An acceptor in a spherical valence band

The Luttinger parameters are γ₁ = 1 and γ₂ = γ₃ = 0.2. With spin-3/2 matrices J, in effective atomic units, H = 0.75p² − 0.2(p·J)² − 1/r. Enclose E, the second level with total angular momentum F = 5/2 and even parity, in the 3D continuum.

Bounds are rounded outwards (lower ones down, upper ones up). Gaps and percentages come from the printed numbers.

The bands' inverse masses are 0.6 and 1.4. The kinetic energy is ½p·Gp for a 12×12 matrix G, whose symmetric choice has eigenvalues 0.2 (×4), 1.2 (×6) and 2 (×2). The momenta commute, so 0.4iε_abc J_c can be added to G_ab for free, which makes them 0.6 (×10) and 3 (×2).

The kinetic energy is at least 0.3p², and the sector's second Coulomb level has n = 4, so E ≥ −1/(2·0.6·4²) ≥ −0.05209.

To prove E ≥ ε, show that H − ε has at most one negative eigenvalue. For a share t of the kinetic energy, write H − ε = [t(p² + λ²)/2 − 1/r] + W. The bracket is diagonal in the Sturmians, which are Coulomb functions with the common exponent λ and ⟨1/r⟩ = 1. Its entries are tλn − 1, with n = radial nodes + ℓ + 1, so only the first few are negative. W is a sum of squares ‖Xψ‖². Projecting each Xψ on a few Sturmians can only lower it, and leaves a finite matrix (Bazley–Fox).

Take t = 0.59, λ = 0.41 and ε = −0.04959, so that W = ½p·(G − 0.59)p + 0.0000005. Drop the last term, which is positive. Let c₁ to c₈ be ψ's coefficients on (nℓ) = 3d, 4d, 5d, 5g, 6d, 6g, 7d, 7g. The bracket is nonnegative on all others, and on these it gives
  −0.2743c₁² − 0.0324c₂² + 0.2095c₃² + 0.2095c₄² + 0.4514c₅² + 0.4514c₆² + 0.6933c₇² + 0.6933c₈².
Projected on n ≤ 6, the term in p·(G − t)p adds
  0.07582(c₁ + 0.3850c₂ − 0.06210c₃ + 2.890c₄ − 0.1217c₅ + 1.097c₆ − 0.06084c₇ + 0.4287c₈)²
  + 0.08410(c₂ + 0.4055c₃ − 0.1522c₄ − 0.3161c₅ + 2.849c₆ − 0.1580c₇ + 1.114c₈)²
  + 0.07731(c₃ − 0.3754c₄ + 0.02777c₅ − 0.01615c₆ − 0.3897c₇ + 2.746c₈)²
  + 0.06633(c₄ + 0.2913c₆ − 0.01061c₈)²
  + 0.005200(c₅ − (16√10/87)c₆ + (2/3)c₇ − (16√55/87)c₈)²
  + 0.06770(c₆ + (√22/11)c₈)²
  + 0.002050(c₇)²
  + 0.05500(c₈)².
The sum has the diagonal −0.198, 0.0629, 0.301, 0.922, 0.466, 1.30, 0.712, 1.47. Eliminating c₈ down to c₁ gives the pivots 1.47, 0.704, 1.22, 0.460, 0.881, 0.254, 0.0038, −0.259. With only one negative pivot, E ≥ −0.04959.

Now every square is projected on n ≤ N + 1. The upper bound is Rayleigh–Ritz's on n ≤ N, with its own λ, and both are checked in interval arithmetic.
N | functions | λ | t | lower | upper | gap/binding | seconds, given λ
4 | 2 | 0.4 | 0.598 | −0.04939 | −0.0437 | 0.12 | 0.1
5 | 4 | 0.4 | 0.598 | −0.04918 | −0.0450 | 0.085 | 0.1
7 | 8 | 0.4 | 0.598 | −0.049016 | −0.04880 | 0.0044 | 0.1
9 | 12 | 0.4 | 0.598 | −0.0489938 | −0.048975 | 3.8e-4 | 0.1
12 | 18 | 0.6 | 0.27 | −0.0489882 | −0.04898649 | 3.5e-5 | 0.1
16 | 26 | 0.8 | 0.15 | −0.04898722 | −0.048987010 | 4.3e-6 | 0.1
22 | 38 | 0.8 | 0.15 | −0.0489870372 | −0.0489870314 | 1.2e-7 | 0.1
The binding energy obeys 0.0489870314 ≤ −E ≤ 0.0489870372, and relative gaps use its lower end. The earlier lower bounds fall short of the best upper one by 6.3% (heaviest mass) and 1.2% (the worked projection).

The best Ritz function's moments (uncertified) are ⟨1/r⟩ ≈ 0.0980, ⟨r⟩ ≈ 13.4 and ⟨p²⟩ ≈ 0.160. The weights of ℓ = 2 and 4 are 0.95665 and 0.04335.

Other levels, bounded the same way:
sector | level | lower | upper | level − E ≥ | ≤
F = 3/2, even | 1 | −0.585421 | −0.585404 | −0.536434 | −0.536416
F = 3/2, odd | 1 | −0.196923 | −0.196917 | −0.147936 | −0.147929
F = 5/2, odd | 1 | −0.140356 | −0.140349 | −0.091369 | −0.091361
F = 5/2, even | 1 | −0.086148 | −0.086146 | −0.037161 | −0.037158

Varying a factor on γ₂ and γ₃:
factor | binding at least | at most
0.3 | 0.034573 | 0.034575
0.6 | 0.039331 | 0.039332
0.9 | 0.046096 | 0.046098
1 | 0.048987 | 0.048988